Free energy of a lattice gas with plaquette interactions

Each site of the infinite square lattice is empty (0) or occupied (1). Every 2×2 block has Boltzmann weight 1 with one particle or four particles; 2 with just a pair along y; and is otherwise forbidden. Bound κ = lim Z^(1/N), where Z sums these weights on a rectangle of N sites with free boundaries. The free energy per site is −kT ln κ.

Bounds are rounded outwards (lower ones down, upper ones up). Gaps and percentages come from the printed numbers.

Let λₙ and μₙ be the growth factors of Z per row on an open strip and on a cylinder, with rows of n sites along x. Building Z column by column instead uses a matrix S that is symmetric, because the weights are mirror symmetric. Rayleigh's principle for S, with half of a strip as trial vector, gives κ^(n−m) ≥ λₙ/λₘ for odd m < n, and tr Sⁿ gives κⁿ ≤ μₙ for even n (Calkin–Wilf).

Each growth factor is the top eigenvalue of a transfer matrix T. Rows equivalent under spatial symmetry form one class. Entry (i, j) sums the weights of all rows of class j that can follow one of class i. Rows that are forbidden, or that nothing can follow, are left out.

Strip of 1, on 0, 1: T = [1 1; 1 1], so λ₁ = 2.
Strip of 2, on 00, 01, 11: T = [0 2 0; 1 2 0; 0 0 1] has the characteristic factor x² − 2x − 2, so λ₂ = 1 + √3 ≈ 2.7321.
Cylinder of 2, joined both ways round, on 00, 01, 11: T = [0 2 0; 1 4 0; 0 0 1] has the characteristic factor x² − 4x − 2, so μ₂ = 2 + √6 ≈ 4.4495.
Strip of 3, on 000, 001, 010, 011, 101, 111: T = [0 0 1 0 1 0; 0 1 0 0 2 0; 1 0 4 0 0 0; 0 0 0 2 0 0; 1 4 0 0 4 0; 0 0 0 0 0 1] has the characteristic factor x³ − 9x² + 14x + 26, so λ₃ ≈ 5.8412.
Cylinder of 3, on 011, 111: T = [4 0; 0 1], so μ₃ = 4.
Strip of 4, on 0000, 0001, 0010, 0011, 0101, 0110, 0111, 1011, 1111: T = [0 0 0 0 2 0 0 0 0; 0 0 1 0 2 0 0 0 0; 0 1 0 0 4 0 0 0 0; 0 0 0 0 0 0 0 2 0; 1 2 4 0 8 0 0 0 0; 0 0 0 0 0 4 0 0 0; 0 0 0 0 0 0 2 0 0; 0 0 0 2 0 0 0 4 0; 0 0 0 0 0 0 0 0 1] has the characteristic factor x⁴ − 8x³ − 23x² − 8x + 2, so λ₄ ≈ 10.305.
Cylinder of 4, on 0000, 0001, 0101, 0111, 1111: T = [0 0 2 0 0; 0 1 4 0 0; 1 8 16 0 0; 0 0 0 4 0; 0 0 0 0 1] has the characteristic factor x³ − 17x² − 18x + 2, so μ₄ ≈ 17.994.
Cylinder of 6, on 000000, 000001, 000101, 000111, 010101, 010111, 011011, 011111, 111111: T = [0 0 0 0 2 0 0 0 0; 0 0 1 0 4 0 0 0 0; 0 1 8 0 16 0 0 0 0; 0 0 0 0 0 4 0 0 0; 1 12 48 0 64 0 0 0 0; 0 0 0 4 0 16 0 0 0; 0 0 0 0 0 0 16 0 0; 0 0 0 0 0 0 0 4 0; 0 0 0 0 0 0 0 0 1] has the characteristic factor x⁴ − 72x³ − 307x² + 80x + 2, so μ₆ ≈ 76.024.

Each eigenvalue lies between a Rayleigh quotient and the largest ratio (Tv)ᵢ/vᵢ of a positive vector (Collatz–Wielandt), and what follows uses those enclosures unrounded, or the exact values. The table takes the best m, and gives the least gap so far in ln κ over the estimated entropy, Δ ≈ 0.102 per site.
n | m | κ ≥ | κ ≤ | gap/Δ | time
2 | 1 | 1.3660 | 2.1094 | 426% | <0.01 s
3 | 1 | 1.7089 | – | 206% | <0.01 s
4 | 3 | 1.7642 | 2.0596 | 152% | <0.01 s
5 | 3 | 2.0559 | – | 1.8% | <0.01 s
6 | 3 | 1.9504 | 2.0583 | 1.1% | <0.01 s
7 | 5 | 2.058164 | – | 0.065% | <0.01 s
8 | 3 | 1.9926637 | 2.0581731 | 0.0043% | <0.01 s
9 | 7 | 2.0581710 | – | 0.0010% | <0.01 s
10 | 3 | 2.01115853 | 2.05817112 | 5.7×10⁻⁵% | 0.02 s
11 | 9 | 2.058171027 | – | 4.4×10⁻⁵% | <0.01 s
12 | 3 | 2.0215118367 | 2.0581710310 | 1.9×10⁻⁶% | 0.02 s

Parity matters here: λ₃/λ₂ = 2.138 exceeds κ and μ₃^(1/3) = 1.587 is below κ. In ln κ, the row n = 4 lies 151% of Δ below the best lower bound and 0.68% above the best upper one, whereas the naive λ₄^(1/4) = 1.792 lies 136% below the lower. The trial vector may also weight the states 0, 1 along each side of the strip: (1, 4) lifts √(λ₃/λ₁) from 1.7089 to 2.0547, and (0, 1) lifts √(λ₅/λ₃) from 2.0559220821 to 2.0581710272. Strips and cylinders with rows along y give 2.05754 ≤ κ ≤ 2.05822 up to n = 10.

Altogether 2.0581710272 ≤ κ ≤ 2.0581710310, so 0.7218177375 ≤ ln κ ≤ 0.7218177395. Averaging each interaction independently, like Pauling, gives κ ≈ 2 × 9/16 = 1.1250, whose logarithm lies 592% of Δ below the lower bound.